The hyperfine ground state of a vacancy with 15 nuclei

A spin 1/2, S₁, has H = Σ A S₁·I (model values, MHz) with 3 × ¹⁴N (I = 1, A = 10), 6 × ¹⁴N (I = 1, A = 8), 3 × ¹⁴N (I = 1, A = 4) and 3 × ¹¹B (I = 3/2, A = −5). Bound the lowest energy E₀.

Bounds are rounded outwards (lower ones down, upper ones up), term by term in the sums for δ. Errors come from the printed bounds.

E₀ is at least the sum of the minima of H's parts, and for spins a ≤ b a dot product lies between −a(b+1) and ab. Nucleus by nucleus, E₀ ≥ −3×10×(1/2)×(1 + 1) − 6×8×(1/2)×(1 + 1) − 3×4×(1/2)×(1 + 1) − 3×5×(1/2)×(3/2) = −101.25.

Call the groups' total spins S₂ to S₅. A star of bonds has no sign problem, so by Perron–Frobenius the ground state has each at its largest size, K = 3×1 = 3 for S₂, 6×1 = 6 for S₃, 3×1 = 3 for S₄ and 3×3/2 = 9/2 for S₅. Lieb–Mattis gives its total spin, S = |3 + 6 + 3 − 9/2 − 1/2| = 7. The collinear state gives E₀ ≤ −(1/2)×(10×3 + 8×6 + 4×3 + 5×9/2) = −56.25, and group by group E₀ ≥ −10×(1/2)×(3 + 1) − 8×(1/2)×(6 + 1) − 4×(1/2)×(3 + 1) − 5×(1/2)×(9/2) = −67.25.

Slice the couplings into nested layers, each with one coupling to a sum of spins S(…):
  2 S₁·S₂ ≥ −2×(1/2)×(3 + 1) = −4
  4 S₁·S(2,3) ≥ −4×(1/2)×(9 + 1) = −20
  4 S₁·S(2,3,4) ≥ −4×(1/2)×(12 + 1) = −26
  −5 S₁·S₅ ≥ −5×(1/2)×(9/2) = −11.25
So E₀ ≥ −61.25.

The negative couplings give at least −11.25, and the positive ones can be treated better. For spin 1/2 and A > 0 the ground state has every group up and the central spin down, mixed with single flip-flops. Its energy is −ΣAK/2 − δ, where the secular equation reads δ = Σ A²K/(2ΣAK + 2δ − A). Here 2ΣAK = 180 and A²K = 10²×3 = 300, 8²×6 = 384, 4²×3 = 48. The right side falls with δ, so upper and lower bounds alternate, starting from half the largest A:
  δ ≤ 5 gives δ ≥ 300/180 + 384/182 + 48/186 ≥ 1.666 + 2.109 + 0.258 = 4.033
  δ ≥ 4.033 gives δ ≤ 300/178.066 + 384/180.066 + 48/184.066 ≤ 1.685 + 2.133 + 0.261 = 4.079
  δ ≤ 4.079 gives δ ≥ 300/178.158 + 384/180.158 + 48/184.158 ≥ 1.6838 + 2.1314 + 0.2606 = 4.0758
  δ ≥ 4.0758 gives δ ≤ 300/178.1516 + 384/180.1516 + 48/184.1516 ≤ 1.684 + 2.1316 + 0.2607 = 4.0763
So E₀ ≥ −11.25 − (180/4 + 4.0763) = −60.3263.

From above, couple spins of sizes a and b to c (a ⊗ b → c), step by step. In a coupled state Sᵢ acts as gᵢS(X) (projection theorem), with g = 1 at first. Joining X to Y adds the energy G times the product S(X)·S(Y), where G = Σ A gᵢgⱼ over the bonds between them:
  Align S(1,5) to 5: g = 1/10 for spin 1/2 and 9/10 for spin 9/2, inner bonds −5×2.25 = −11.25.
  Align S(2,3,4) to 12: g = 1/4 for spin 3 and 1/2 for spin 6.
  S(1,5) with S(2,3,4), 5 ⊗ 12 → 7: product (56 − 30 − 156)/2 = −65, G = 10×(1/10)×(1/4) + 8×(1/10)×(1/2) + 4×(1/10)×(1/4) = 0.75, energy −48.75.
So E₀ ≤ −11.25 − 48.75 = −60, with S = 7.

Diagonalizing 445 states certifies −60.281 ≤ E₀ ≤ −60.280 MHz. Measured from the upper end, and relative to the 4.03 that it gains below the collinear state, the errors are 1017% for nuclei, 173% for groups, 24% for layers, 1.1% for δ and 6.9% for the coupled state. At total Sᶻ = 7, ⟨Sᶻ⟩ ≈ −0.434 for S₁, 2.809 for S₂, 5.660 for S₃, 2.894 for S₄ and −3.929 for S₅.